Band bottom of a hexagonal array of antidots with plane group p6mm

A particle in the infinite continuum has H = −∇²/(4π²) + V. The cell is spanned by two unit vectors 120° apart. With centres in fractional coordinates, V = 2.5 in a disc of radius 0.33 centred at (0, 0); and V = 0 elsewhere. Bound its least energy E₀.

Bounds are rounded outwards (lower ones down, upper ones up), and each term in a sum's upper bound is rounded up. Percentage widths come from the printed numbers.

The discs fill f = π×0.33²/(√3/2) ≈ 0.39505 of the cell. So ⟨V⟩ ≈ 0.9876, its variance is σ² ≈ 1.494, and 0 ≤ E₀ ≤ 0.988. Wave vectors are listed in the reciprocal basis, so exp(2πi G·r) is periodic for integers G = (h, j), and |G|² = (4/3)[h² + hj + j²]. The ground state is periodic, and every wave but the constant has kinetic energy t = |G|² ≥ 4/3. Temple's bound is ⟨V⟩ − σ²/(4/3 − ⟨V⟩) ≥ −3.34, no better than min V. Capping all those t at 4/3 lowers H to 4/3 + V minus 4/3 times the projector on the constant. So E is a lower bound if 4/3 + V − E is positive, with harmonic mean at least 4/3. At E = 0.381 that mean is 1/(0.39505/(4/3 + 2.119) + 0.60495/(4/3 − 0.381)) ≈ 1.3339.

The Fourier coefficients are V(G) = V f F S, where F = 2J₁(x)/x at x = 2π|G| × radius, and S is the mean of exp(−2πi G·r) over the centres. Let w sum |V(G)|² over a set of equivalent G, so that by Parseval the w total σ². Off the constant, H ≥ t, so by the Schur complement any E below 4/3 with Σ w/(t − E) ≤ ⟨V⟩ − E is a lower bound. Try E = 0.07, with F and w calculated from unrounded values:

G | count | t | x | F | S | w | w/(t − 0.07) ≤
(1, 0) | 6 | 4/3 | 2.39 | 0.436 | 1 | 1.1103 | 0.8789
(1, 1) | 6 | 4 | 4.15 | −0.058 | 1 | 0.0196 | 0.0050
(2, 0) | 6 | 16/3 | 4.79 | −0.124 | 1 | 0.08970 | 0.0171
(2, 1) | 12 | 28/3 | 6.33 | −0.063 | 1 | 0.0463 | 0.0050
(3, 0) | 6 | 12 | 7.18 | 0.014 | 1 | 0.00110 | 0.0001
(2, 2) | 6 | 16 | 8.29 | 0.064 | 1 | 0.0240 | 0.0016
(3, 1) | 12 | 52/3 | 8.63 | 0.063 | 1 | 0.0465 | 0.0027
(4, 0) | 6 | 64/3 | 9.58 | 0.030 | 1 | 0.00534 | 0.0003

The remaining 0.151, or 10% of σ², has t ≥ 76/3 and adds at most 0.0060. The total, 0.9167, is under ⟨V⟩ − E ≥ 0.9176, so E₀ ≥ 0.07, which is worse than 0.381.

Now keep all waves below t = Λ, and write [g] for a function's matrix in them. Schur's bound subtracts ([V²] − [V]²)/(Λ − E) from [V]. Capping the kinetic energy at Λ replaces [V] by [1/(Λ + V − E)]⁻¹ − Λ + E, since a positive g is at least [1/g]⁻¹. Either way, E is a lower bound if t plus that matrix has no eigenvalue below E.

waves | Λ | Ritz (upper) | Schur | capped | width/(⟨V⟩ − E₀) | time
1 | 4/3 | 0.99 | −0.08 | 0.38 | 121% | 4 ms
7 | 4 | 0.529 | 0.403 | 0.449 | 16% | 4 ms
19 | 28/3 | 0.489 | 0.470 | 0.472 | 3.4% | 5 ms
73 | 28 | 0.4848 | 0.4811 | 0.4812 | 0.71% | 9 ms
199 | 76 | 0.48375 | 0.48296 | 0.48297 | 0.15% | 41 ms
595 | 676/3 | 0.48353 | 0.48337 | 0.48337 | 0.032% | 0.5 s

So 0.48337 ≤ E₀ ≤ 0.48353. From 73 waves on, the width falls about as Λ^−1.5. The Ritz state has kinetic energy 0.25, and 9.2% of its weight in the discs, which fill 40%.

Second-order perturbation theory has Σw/t ≈ 0.8327 + 0.0049 + 0.0168 + 0.0050 + 0.0001 + 0.0015 + 0.0027 + 0.0003, plus at most 0.0060. Its energy, in [0.117, 0.124], is provably too low.

At other strengths:

V scaled by | ⟨V⟩ | capped, one wave | E₀ from 199 waves
−1 | −0.988 | −1.871 | [−1.7629, −1.7621]
0.25 | 0.247 | 0.185 | [0.1991, 0.1992]
1 | 0.988 | 0.381 | [0.48297, 0.48375]
4 | 3.950 | 0.485 | [0.7793, 0.7848]